Freezing one spin at a time: a lower bound for a seven-site cluster with 11 bonds in the Hubbard model

The seven sites have one orbital each, and the 11 bonds are 1–2–3–4, 6–7, 1–4, 1–5, 2–4, 2–5, 3–5, 3–6 and 3–7. The Hamiltonian is H = −t Σ hᵢⱼ + U Σ nᵢ↑nᵢ↓, where hᵢⱼ = Σσ (c†ᵢσ cⱼσ + h.c.) hops along a bond. Here t = 1 and U = 2, so energies are in units of t.

We bound E₀, the lowest energy of this finite lattice model with six electrons, from below using only 7×7 matrices.

Bounds are rounded outwards (lower ones down, upper ones up), unless marked “about”. Gaps and percentages come from the printed numbers.

The one-electron levels are −3.417, −1.595, 0, 0.514, 1, 1.300 and 2.197, so six free electrons close a shell below a gap of 0.514. Minimizing the one-body part and the interaction separately gives about −10.02. From above, the best determinant found, which breaks spin symmetry with |n↑ − n↓| up to 0.69, gives −7.411 and a Lanczos vector of spin 0 over 1225 determinants gives E₀ ≤ −7.698, a correlation energy of 0.287.

Every multiplet has a state with three electrons of each spin. Write H = H↑ + H↓, where H↑ has the up spins' one-body terms and half of the interaction. The down electrons don't move in H↑ (a Falicov–Kimball model), so its minimum is found by freezing them on three sites, raising those by 1, and filling the lowest three levels. H↓ has the same minimum. There are 35 patterns, in 18 symmetry classes, and all were bounded in interval arithmetic in <0.01 s. These are the lowest eight and the highest two. A bond is cut if just one of its ends holds a frozen electron.

frozen on | equivalent patterns | bonds cut | moving electrons there | energy ≥
{1, 2, 6} | 2 | 7 | 0.67 | −4.2165
{1, 2, 3} | 1 | 8 | 0.69 | −4.2126
{1, 3, 6} | 2 | 8 | 0.71 | −4.1639
{2, 6, 7} | 1 | 6 | 0.72 | −4.1475
{2, 3, 6} | 2 | 7 | 0.74 | −4.1425
{1, 6, 7} | 1 | 5 | 0.80 | −4.1155
{3, 6, 7} | 1 | 3 | 1.00 | −3.9775
{1, 4, 6} | 4 | 6 | 0.89 | −3.9080
{3, 4, 5} | 1 | 7 | 0.68 | −3.6845
{1, 4, 5} | 1 | 5 | not unique | −3.4409

With {1, 2, 6} frozen, the filled levels are −3.063, −1.154 and 0, and the next is 1.000. Before rounding, the filled levels add up to the table's first energy, so E₀ ≥ 2×(−4.2165) = −8.4330. That closes 68% of the distance from −10.02 to the upper bound and leaves 256% of the correlation energy.

Nothing yet makes the frozen and the moving electrons share one density, as the two spins do at Sᶻ = 0 in any multiplet. Adding Σ wᵢ(nᵢ↑ − nᵢ↓) to H↑ and subtracting it from H↓ leaves H unchanged, and keeps the halves mirror images. A moving electron now pays wᵢ and a frozen one −wᵢ. The table gives mean densities per spin and site for the pattern above, each rounded on its own, and tuned values of w, with w₁ = 0.

equivalent sites | frozen | moving | trial state | w
1 | 1 | 0.21 | 0.51 | 0
2 | 1 | 0.23 | 0.36 | 0.01
3 | 0 | 0.39 | 0.42 | 0.06
4, 5 | 0 | 0.73 | 0.44 | 0.13
6, 7 | 1/2 | 0.35 | 0.42 | 0.05

lowest patterns now | bonds cut | filled levels' sum ≥ | Σw over the pattern | energy ≥
{1, 2, 3} | 8 | −3.9623 | 0.07 | −4.0323
{1, 3, 6} | 8 | −3.9215 | 0.11 | −4.0315
{4, 5, 6} | 8 | −3.7189 | 0.31 | −4.0289
{1, 2, 6} | 7 | −3.9662 | 0.06 | −4.0262
{2, 3, 6} | 7 | −3.9016 | 0.12 | −4.0216
{2, 6, 7} | 6 | −3.9088 | 0.11 | −4.0188

So E₀ ≥ 2×(−4.0323) = −8.0646, and the gap shrinks by 50%, to 128% of the correlation energy. For other U and electron numbers N the same steps give:

U | N | a lowest pattern at w = 0 | bonds cut | E₀ ≥ | with tuned w | E₀ ≤ (determinant)
−4 | 6 | {4, 5, 6} | 8 | −18.076 | −17.620 | −16.476
0.5 | 6 | {1, 2, 3} | 8 | −9.581 | −9.317 | −9.288
4 | 6 | {1, 2, 6} | 7 | −7.303 | −7.030 | −5.720
8 | 6 | {2, 6, 7} | 6 | −5.997 | −5.763 | −4.015
16 | 6 | {2, 6, 7} | 6 | −5.160 | −4.656 | −3.025
2 | 2 | {6} | 2 | −6.772 | −6.546 | −6.478
2 | 4 | {4, 5} | 6 | −9.376 | −9.044 | −8.815
2 | 8 | {2, 3, 6, 7} | 5 | −5.616 | −4.952 | −4.318
2 | 10 | {1, 2, 3, 4, 5} | 2 | −0.850 | −0.271 | −0.037
2 | 12 | {1, 3, 4, 5, 6, 7} | 4 | 5.610 | 5.934 | 6.066